Density-matrix conditions for a C₁₂H₁₀ cation with two squares in the Hubbard model

The neutral parent is C₁₂H₁₀, with the SMILES [CH2]C(=C)C1=CC(C2=CC=C2)=C1[CH2]. Its 12 carbons, numbered in that order, have one π orbital each, and the 13 bonds are 1–2–3, 4–5–…–10, 11–12, 2–4, 4–11, 6–11 and 7–10. The Hamiltonian is H = −t Σ hᵢⱼ + U Σ nᵢ↑nᵢ↓, where hᵢⱼ = Σσ (c†ᵢσ cⱼσ + h.c.) hops along a bond. Here t = 1 and U = 8, so energies are in units of t.

We bound E₀, the lowest energy of this finite lattice model with 11 π electrons and any spin, by minimizing ⟨H⟩ under conditions that every two-electron density matrix obeys. The dual solutions are verified in interval arithmetic.

Bounds are rounded outwards (lower ones down, upper ones up). Gaps, gains and their percentages come from the printed numbers.

The Hückel levels are ±2.473, ±2.019, ±1.472, ±0.698, ±0.390 and 0 (twice), so 11 free electrons leave an open shell, with one in the two orbitals at 0. The best determinant found, with Sᶻ = 3/2, gives E₀ ≤ −4.244 and a Lanczos vector of spin 1/2 over 731,808 determinants gives E₀ ≤ −5.589, a correlation energy of 1.345.

Averaged over spin rotations and the four permutations of the atoms that preserve H, the one- and two-electron density matrices have 2967 distinct entries, which fix ⟨H⟩ and are tied by ⟨Σnᵢ⟩ = 11 and ⟨c†c(Σnᵢ − 11)⟩ = 0. Condition D asks for ⟨A†A⟩ ≥ 0 for every combination A of products cc, which gives blocks of 78 singlet and 66 triplet pairs. Alone, it lets all 55 electron pairs take the ground state of two electrons with the one-body terms divided by 10. That energy is at least −0.4545 for a singlet and −0.4493 for a triplet, so E₀ ≥ 55×(−0.4545) = −24.9975. This puts 8.68 electrons in one orbital.

Q does the same for c†c†, and G for c†c less a constant, with 144 charge and 144 spin operators. T1 and T2 ask for ⟨A†A + AA†⟩ ≥ 0 with A made of ccc or of c†cc, in which three-electron terms cancel. Here their terms lie on at most two atoms or on one of the 19 connected triples. Symmetry splits the blocks further.

conditions | largest block | seconds | E₀ ≥ | gap/correlation energy
DQ | 57 | 8.7 | −10.304 | 351%
DG | 102 | 22 | −7.410 | 135%
DQG | 102 | 25 | −7.085 | 111%
DQG + T1 | 121 | 32 | −6.534 | 70%
DQG + T2 terms within a bond | 102 | 25 | −7.042 | 108%
DQG + T2 terms on any two atoms | 286 | 39 | −6.483 | 66%
DQG + T1 + T2 | 373 | 69 | −6.119 | 39%

The optima found violate the missing conditions by these lowest eigenvalues, for A with a unit vector of coefficients over distinct products of spin orbitals.

optimum | Q (singlet, triplet) | G (charge, spin) | T1 (spin ½, 3/2) | T2 (spin ½, 3/2)
D | −4.3, −4.3 | −18, −39 | −3.3, −2.3 | −19, −18
DQ | imposed | −0.85, −0.85 | −0.14, −0.084 | −0.90, −0.88
DG | −0.066, −0.027 | imposed | −0.11, −0.036 | −0.13, −0.064
DQG | imposed | imposed | −0.083, −0.030 | −0.094, −0.076
DQG + T1 | imposed | imposed | imposed | −0.058, −0.059

A most violated T2 operator at the DQG optimum has 4%, 70% and 26% of its weight on one, two and three atoms. Of the 0.966 that T1 and T2 gain together, T1 alone brings 57% and T2 within bonds 4%. Taking one block out of DQG lowers its unrounded bound by 1.235 for D's singlets, 0.524 for G's spin block, 0.323 for Q's singlets, 0.099 for G's charge block and 0.011 for D's triplets, and by under 0.001 for Q's triplets. Some of the uncertified optimal moments compare with the symmetry-averaged trial state's as follows.

moment | DQ | DQG | all five | trial state
⟨n₁⟩ | 0.931 | 0.947 | 0.958 | 0.965
⟨n₂⟩ | 0.903 | 0.900 | 0.915 | 0.898
⟨n₄⟩ | 0.905 | 0.893 | 0.863 | 0.801
⟨n₅⟩ | 0.911 | 0.915 | 0.900 | 0.881
⟨n₆⟩ | 0.905 | 0.893 | 0.859 | 0.799
⟨n₁↑n₁↓⟩ | 0.006 | 0.010 | 0.016 | 0.015
⟨n₂↑n₂↓⟩ | 0.014 | 0.028 | 0.045 | 0.043
⟨n₄↑n₄↓⟩ | 0.009 | 0.021 | 0.032 | 0.029
⟨n₅↑n₅↓⟩ | 0.009 | 0.015 | 0.023 | 0.029
⟨n₆↑n₆↓⟩ | 0.010 | 0.022 | 0.033 | 0.030
⟨h₁₂⟩ | 1.016 | 0.721 | 0.688 | 0.657
⟨h₂₄⟩ | 0.700 | 0.696 | 0.725 | 0.679
⟨h₄₅⟩ | 0.951 | 0.671 | 0.682 | 0.715
⟨h₄,₁₁⟩ | 0.637 | 0.602 | 0.616 | 0.531
⟨h₅₆⟩ | 0.836 | 0.663 | 0.683 | 0.728
⟨S₁·S₂⟩ | −1.002 | −0.387 | −0.346 | −0.340
⟨S₂·S₄⟩ | −0.386 | −0.233 | −0.224 | −0.174
⟨S₄·S₅⟩ | −0.801 | −0.281 | −0.258 | −0.213
⟨S₄·S₁₁⟩ | −0.362 | −0.196 | −0.176 | −0.125
natural occupation 5 | 1.286 | 1.073 | 0.967 | 1.000
natural occupation 6 | 0.818 | 0.892 | 0.945 | 1.000
natural occupation 7 | 0.810 | 0.865 | 0.919 | 0.978

As U varies, the first three rungs give these lower bounds.

U | best determinant | trial spin | E₀ ≤ | DQ | DG | DQG | last gap/correlation energy
−4 | −26.611 | 1/2 | −27.828 | −220.955 | −29.319 | −29.193 | 112%
1 | −11.630 | 1/2 | −11.840 | −12.573 | −11.964 | −11.935 | 45%
2 | −9.467 | 1/2 | −10.079 | −11.812 | −10.498 | −10.408 | 54%
4 | −6.611 | 1/2 | −7.828 | −11.016 | −8.785 | −8.603 | 64%
8 | −4.244 | 1/2 | −5.589 | −10.304 | −7.410 | −7.085 | 111%
16 | −3.134 | 1/2 | −4.037 | −9.782 | −6.691 | −6.194 | 239%